Moment hierarchy for a compass-type model on a 1/4-depleted square lattice, K = (1, 1)

Spins 1/2 with Pauli matrices σ = (X, Y, Z) sit on an infinite square lattice with 1/4 of its sites removed. Its 2D cell has three sites (A1, A2, B), and A2(1,0) is A2 shifted by (1,0) cells. Each cell's four bonds form two symmetry classes:
class 1, K₁ = 1: x-bond A1–A2; y-bond A1–A2(1,0) (making chains)
class 2, K₂ = 1: x-bond A1–B(0,−1); y-bond A2–B (making three-site paths)
H = Σ K σᵞᵢσᵞⱼ counts each bond once. Here γ is the bond's own axis. Bound the ground-state energy per site, e.

Bounds and proved ranges are rounded outwards (lower ends down, upper ends up). Gaps and percentages come from the printed numbers.

Let k₁, k₂ be the means of ⟨σᵞσᵞ⟩ over each class. Then e = (2/3)k₁ + (2/3)k₂. A symmetry that permutes the bonds' axes permutes X, Y and Z with them, by a rotation that includes time reversal if the permutation is odd. Squares give a first bound. Products are symmetrized, so that anticommuting strings cancel, and a string outside H is bounded by ±1.
Call A1 site 0 and A2, A2(1,0), B(0,−1) sites 1 to 3, with T₁ = X₀X₁+Y₀Y₂ and T₂ = X₀X₃. For V = 1.4 + T₁,
  0 ≤ V² = 1.96 + 2.8 T₁ + T₁².
On average T₁ = 2k₁ and T₁² = 2, so 5.6 k₁ ≥ −3.96.
Call B site 0 and A1(0,1), A2 sites 1 to 2, with T₁ = X₀X₁+Y₀Y₂. For V = 1.4 + T₁,
  0 ≤ V² = 1.96 + 2.8 T₁ + T₁².
On average T₁ = 2k₂ and T₁² = 2, so 5.6 k₂ ≥ −3.96.
Multiplying by 5/42 and 5/42 and adding gives e ≥ −0.9429.

Any state bounds e from above. These repeat a unit along the given cell vectors, perhaps with commuting or disjoint gates on top, so that interval arithmetic can evaluate them on the infinite lattice.
optimized unit | repeated by | e ≤
three unentangled spins | (1,0) (0,1) | −0.6999
three spins with 4 commuting gates exp(−iθSᶻSᶻ), one a bond, in local axes | (1,0) (0,1) | −0.8074
one 15-site cluster | (2,−1) (1,2) | −0.7988
one 15-site cluster joined by two 4-site and one 3-site gate | (2,−1) (1,2) | −0.8142

The matrix ⟨P†Q⟩ over any list of operators is positive semidefinite in every state. A ground state averaged over symmetries keeps its energy, so entries can be equated under translations and 2 point operations, and many vanish or coincide by spin symmetries and time reversal. Optimizing over the remaining entries, or moments, is a semidefinite program, whose dual certificate is verified in interval arithmetic. Lists are centred on A1 and B, with 1 included, and reach is the sum of an operator's sites' distances from the centre, in bonds. For example, with A1, A2, A2(1,0), B(0,−1) as sites 0 to 3, the matrix's real part includes
P \ Q | X₀ | X₁ | X₃ | iZ₀Y₂
X₀ | 1 | k₁ | k₂ | k₁
X₁ | k₁ | 1 | ⟨X₁X₃⟩ | 0
X₃ | k₂ | ⟨X₁X₃⟩ | 1 | 0
iZ₀Y₂ | k₁ | 0 | 0 | 1

rung | operators added (how many at each centre) | moments | e ≥ | relative gap to −0.8142 | uncertified k₁, k₂ | seconds
1 | X, Y, Z to reach 1 (12+9); H's own bond strings to reach 1 (3+2) | 3 | −0.9429 | 16% | −0.71, −0.71 | <0.1
2 | X, Y, Z to reach 8 (291+285); H's own bond strings to reach 15 (114+114) | 430 | −0.9429 | 16% | −0.71, −0.71 | 0.6
3 | other Pauli strings on bonds to reach 15 (912+912) | 435 | −0.8894 | 9.2% | −0.63, −0.70 | 0.6
4 | products of spins two steps apart to reach 14 (1584+1521) | 927 | −0.8809 | 8.2% | −0.63, −0.69 | 3
5 | three-spin products to reach 17 (2646+2727) | 1311 | −0.8409 | 3.3% | −0.60, −0.67 | 7
6 | three-spin products to reach 23 (4914+4941) | 1600 | −0.8408 | 3.3% | −0.60, −0.67 | 9
Three-spin products live on connected triples.

Starting from rung 5's −0.8409, each group of operators is either dropped or extended by one shell:
operators | e ≥ if dropped | next reach (how many) | moments | e ≥ if extended
X, Y, Z | −0.8409 | not run | – | –
H's own bond strings | −0.8506 | not run | – | –
other Pauli strings on bonds | −0.8409 | not run | – | –
products of spins two steps apart | −0.8437 | not run | – | –
three-spin products | −0.8809 | 18 (3402+3321) | 1407 | −0.8409
Dropping three-spin products costs most, 0.04 or 150% of that rung's gap. Adding other Pauli strings on bonds gained 0.0535 at first, but none of that is lost by dropping them now.

Rung 6 raises the −0.9429 worked out above to −0.8408, with a separate certificate that isn't printed. So −0.8408 ≤ e ≤ −0.8142, which is 0.1143 to 0.1409 below the unentangled state's −0.6999. Diagonalizing 12 sites with periods (2,0) (1,2) gives an uncertified −0.8250. Minimizing and maximizing a mean under rung 5 and e ≤ −0.8142 bounds it too.
symmetry-averaged mean | rung 6, uncertified | best trial state | proved range
k₁ | −0.596 | −0.569 | −0.636 to −0.517
k₂ | −0.665 | −0.653 | −0.704 to −0.586

At other values of K₂, rung 5 and a state with commuting gates, its repeating unit and angles chosen afresh for each row, give these bounds, beside the rung's uncertified means:
K₂ | e ≥ | e ≤ | relative gap | k₁ | k₂
0.25 | −0.5213 | −0.5003 | 4.2% | −0.63 | −0.60
0.5 | −0.6240 | −0.5972 | 4.5% | −0.62 | −0.63
0.75 | −0.7311 | −0.7005 | 4.4% | −0.61 | −0.65
1.25 | −0.9526 | −0.9165 | 3.9% | −0.59 | −0.68
1.5 | −1.0657 | −1.0272 | 3.7% | −0.58 | −0.68
2 | −1.2944 | −1.2518 | 3.4% | −0.56 | −0.69